A moment hierarchy for spins 3/2 on a decagonal prism

All 20 sites have spin s = 3/2. H = Σ J Sᵢ·Sⱼ over 30 bonds:
J = 1 on the path 1–2–…–10, the path 11–12–…–20, 1–10, 1–11, 2–12, 3–13, 4–14, 5–15, 6–16, 7–17, 8–18, 9–19, 10–20, 11–20
It has 1.1×10¹² states and 40 site symmetries. Enclose its ground-state energy E₀.

Bounds are rounded outwards (lower ones down, upper ones up). Gaps and percentages come from the printed bounds.

Luttinger–Tisza. The matrix J has det(x − J) = (x + 3)(x + 1)(x − 1)(x − 3)(x² + x − 1)²(x² − x − 1)²(x² + 3x + 1)²(x² − 3x + 1)². Its lowest eigenvalue is −3, so J + μ ⪰ 0 for μ = 3. Then H + ½Σ μSᵢ² is a sum of squares, and E₀ ≥ −½Σ μ s(s+1) = −½(20×3×3.75) ≥ −112.500. With s² instead, unentangled states have ⟨H⟩ ≥ −67.500.

Or split H into solvable pieces and their symmetry images, and add up the minima. S(A) sums the spins on the sites A:
  0.5 S₁·S(2,10,11) ≥ −0.5×(3/2)×(9/2 + 1) = −4.125 [20 images]
Pairs in several pieces get their full J: 2×0.5 = 1 on 1–2, 1–11 (and pairs equivalent by symmetry). So E₀ ≥ −20×4.125 = −82.5. Luttinger–Tisza's optimum would make 0.5 S₁·S(2,10,11) ≈ −5.6, below its minimum.

Matrix-product states of spin 0 keeping 10, 30, 100 and 300 multiplets (23 s) certify E₀ ≤ −78.216, −78.861, −78.923 and −78.924. From below, minimize ⟨H⟩ over moments that obey ⟨O†O⟩ ≥ 0 for O in a growing span of operators, and two commutator conditions that any ground state meets. Quadratics are Sᵢ·Sⱼ, Sᵢ×Sⱼ and the symmetric traceless tensors SᵢᵃSⱼᵇ (also with i = j). Gaps are relative to the best trial energy, −78.924:
  the identity and the 20 spins, which is Luttinger–Tisza with the best μ (11 moments, <0.1 s): E₀ ≥ −112.500, gap 43%
  + quadratics on the 30 bonds (92 moments, <0.1 s): E₀ ≥ −80.055, gap 1.4%
  + quadratics on 70 pairs within distance 2 (248 moments, 0.2 s): E₀ ≥ −79.671, gap 0.95%
  + quadratics on all 190 pairs (554 moments, 1 s): E₀ ≥ −79.324, gap 0.51%
  + ⟨[H, Sᵢ·Sⱼ×Sₖ]⟩ = 0 (554 moments, 1 s): E₀ ≥ −79.308, gap 0.49%
  + ⟨[O†, [H, O]]⟩ ≥ 0 (554 moments, 3 s): E₀ ≥ −79.210, gap 0.36%
  + Sᵢ(Sⱼ·Sₖ) and Sᵢ·Sⱼ×Sₖ on connected sites (1433 moments, 10 s): E₀ ≥ −78.995, gap 0.090%
So −3.9498 ≤ E₀/20 ≤ −3.9462. Entanglement gains at least −67.5 + 78.924 = 11.424, and the enclosure's width, 0.071, is 0.62% of that.

The quadratics gain 33.176 in reaching −79.324. That bound falls to −81.918 (8% of the gain lost) without Sᵢ·Sⱼ, falls to −95.922 (50% of the gain lost) without Sᵢ×Sⱼ and barely changes without the tensors.

Uncertified mean ⟨Sᵢ·Sⱼ⟩ in the last relaxation (trial state in brackets), for 150 of the 190 pairs:
  distance 1: −2.60 (−2.60) on 20 pairs like 1–2, −2.69 (−2.69) on 10 pairs like 1–11
  distance 2: 1.93 (1.93) on 20 pairs like 1–3, 2.12 (2.12) on 20 pairs like 1–12
  distance 3: −1.77 (−1.78) on 20 pairs like 1–4, −1.92 (−1.93) on 20 pairs like 1–13
  distance 4: 1.66 (1.67) on 20 pairs like 1–5
  distance 5: −1.64 (−1.66) on 10 pairs like 1–6
  distance 6: 1.63 (1.65) on 10 pairs like 1–16
The pieces' gap of 4.5% arises as the trial state's unrounded correlations give 0.5 S₁·S(2,10,11) ≈ −3.95 against −4.125.

With ⟨H⟩ at most the trial energy, quadratics and commutators certify that in any ground state ⟨Sᵢ·Sⱼ⟩, averaged over the 20 pairs like 1–2, is in [−2.64, −2.56], below the unentangled limit −2.25. Likewise S(S+1) ≤ 2, so the total spin is at most 1. As no loop is frustrated, Lieb–Mattis does better, and gives exactly 0.